Extended Bose–Hubbard model on the body-centred cubic lattice at fixed chemical potential: moment bootstrap

Each site of the infinite body-centred cubic lattice holds any number of bosons, n = b†b. A site has 8 neighbours.
H = −Σ_⟨ij⟩ (b_i†b_j + h.c.) + Σ_⟨ij⟩ n_i n_j + 4 Σ n_i(n_i − 1) − 2 Σ n_i.
Bound e, the lowest energy per site over all particle numbers.

Bounds and proved ranges are rounded outwards (lower ends down, upper ends up). Gaps come from the rounded bounds.

For a first lower bound, dropping (b_i − b_j)†(b_i − b_j) ≥ 0 and n_i n_j ≥ 0 from every bond leaves 4n(n − 1) − 10n on each site. For n = 0, 1, 2, … this convex function starts 0, −10, −12, −6, 8, so e ≥ −12.

Trial states give the upper bounds −3.625 from a mean-field product with ⟨n⟩ = 0.71 and |⟨b⟩| = 0.82; −3.662 from a product of clusters of 4 sites.

The bootstrap works with the moments of a large periodic lattice's ground state, which stays a ground state when averaged over the space group, complex conjugation and the global phase. Let 1 be a neighbour of site 0, and average over the choices. Then
e = −2⟨n⟩ + 4⟨b†²b²⟩ − 8⟨b₀†b₁⟩ + 4⟨n₀n₁⟩.
Minimizing this under constraints that the ground state obeys gives a lower bound. For any operators O, the matrix ⟨O†O′⟩ is positive (positivity), and ⟨[H, O]⟩ = 0 (stationarity). As no O can lower the energy, the matrix G(O, O′) = ½⟨O†[H, O′] + O′†[H, O]⟩ is positive too (stability). For example,
G(b, b) = 2⟨n⟩ − 8⟨b†²b²⟩ + 8⟨b₀†b₁⟩ − 8⟨n₀n₁⟩
G(b†, b†) = −2 + 22⟨n⟩ + 8⟨b†²b²⟩ − 8⟨b₀†b₁⟩ + 8⟨n₀n₁⟩
G(n, n) = 8⟨b₀†b₁⟩
G(b², b²) = −4⟨b†²b²⟩ − 16⟨b†³b³⟩ + 16⟨b₀†²b₀b₁⟩ − 16⟨b₀†²b₁†b₀²b₁⟩
G(b†b², b†b²) = −6⟨b†²b²⟩ − 22⟨b†³b³⟩ − 8⟨b†⁴b⁴⟩ + 16⟨b₀†²b₀b₁⟩ − 8⟨b₀†²b₁†b₀²b₁⟩ + 8⟨b₀†³b₀²b₁⟩ − 8⟨b₀†³b₁†b₀³b₁⟩
G(b†², b†²) = 8 + 144⟨n⟩ + 100⟨b†²b²⟩ + 16⟨b†³b³⟩ − 32⟨b₀†b₁⟩ + 64⟨n₀n₁⟩ − 16⟨b₀†²b₀b₁⟩ + 16⟨b₀†²b₁†b₀²b₁⟩
G(b, b†b²) = −6⟨b†²b²⟩ − 8⟨b†³b³⟩ + 8⟨b₀†²b₀b₁⟩ − 8⟨b₀†²b₁†b₀²b₁⟩

The first rung is positivity for the operators 1, b₀², b₀³, and b, b† and n on site 0 and its 8 neighbours. Later rungs add stationarity and stability, which grow with the moments in use, and these groups of operators with their adjoints (not counting any that the first rung has):
hops (16 operators): b_i†b_j, n_j on bonds at site 0
cubics (82 operators): b_i, n_i b_i, n_i b_j, b_i†b_j² on the hops' bonds
pairs (33 operators): b_i², b_i b_j there
quartics (49 operators): b_i†²b_i², b_i†²b_i b_j, n_i n_j there
integers: ⟨O†(n₀ − m)(n₀ − m − 1)O′⟩ is positive, for m = 0…3 and O of degree 2 or less
Each dual certificate is checked in interval arithmetic. Its residual is controlled by a priori bounds ⟨b†ᵏbᵏ⟩ ≤ 2.3, 2.9, 3.8, 6.0, … for k = 1, 2, …, which follow from G(bᵏ, bᵏ) ≥ 0.

Each row keeps the earlier constraints. Where there was a choice, the first column shows the gap that each candidate would leave, and the best was taken. Gaps to −3.662 are relative to the size of the best trial state's hopping energy, which is 5.36.
gap if added | added | moments | largest matrix | e ≥ | gap | seconds (other candidates excluded)
– | first rung | 11 | 10 | −6.126 | 46% | 0.03
– | stationarity and stability | 30 | 10 | −6.126 | 46% | 0.04
hops 11%, cubics 13%, pairs 46%, quartics 46%, integers 46% | hops | 124 | 26 | −4.270 | 11% | 0.1
cubics 8.4%, pairs 9.4%, quartics 8.5%, integers 11% | cubics | 157 | 50 | −4.112 | 8.4% | 0.3
pairs 7.9%, quartics 7.4%, integers 8.0% | quartics | 930 | 75 | −4.059 | 7.4% | 6
pairs 7.4%, integers 7.4% | pairs | 930 | 75 | −4.057 | 7.4% | 7
– | integers | 930 | 75 | −4.055 | 7.3% | 8
The last rung has 34 stationarity equations. Its gap is 9.7% without hops, 9.5% without stability, 7.9% without quartics, 7.6% without cubics, 7.4% without pairs, 7.4% without integers and 7.4% without stationarity.

Some optimal moments of the first and last rungs follow. They are uncertified, and quantities at an optimum use their unrounded values. Extremizing a moment on the last rung, with the energy held below the best trial state's, proves a range for it. A dash marks a first-rung moment that isn't in e, or a range that wasn't calculated.
moment | first rung | last rung | proved range
⟨n⟩ | 0.88 | 0.74 | 0.62 to 0.82
⟨b†²b²⟩ | 133.38 | 0.28 | 0.16 to 0.36
⟨b₀†b₁⟩ | 0.88 | 0.71 | 0.54 to 0.76
⟨n₀n₁⟩ | −132.720 | 0.490 | –
⟨b†³b³⟩ | – | 0.064 | –
At the last optimum, G(b, b†b²)² ≤ G(b, b) G(b†b², b†b²) reads 0.577² ≤ 0.965 × 1.86. The density is strictly between 0 and 1, which excludes a Mott insulator of integer filling. In all, −4.055 ≤ e ≤ −3.662. Fitted to the last rung's moments, the operator A ≈ b₀ + 0.46n₀b₀ − 0.14 Σ_j b_j + 0.0005n₀ Σ_j b_j − 0.019 Σ_j n_j b_j has ⟨A†A⟩ = 0.0015 before rounding, against 0.74 for its first term alone, so its square is a nearly tight constraint.

With stationarity, stability, hops, cubics and quartics added, at other chemical potentials:
coefficient of Σ n | e ≥ | trial state's e | ⟨n⟩
2 | −1.63 | −1.34 | 0.33 to 0.54
0 | −2.71 | −2.36 | 0.48 to 0.68
−4 | −5.68 | −5.23 | 0.75 to 0.95
−6 | −7.56 | −7.06 | 0.88 to 1.08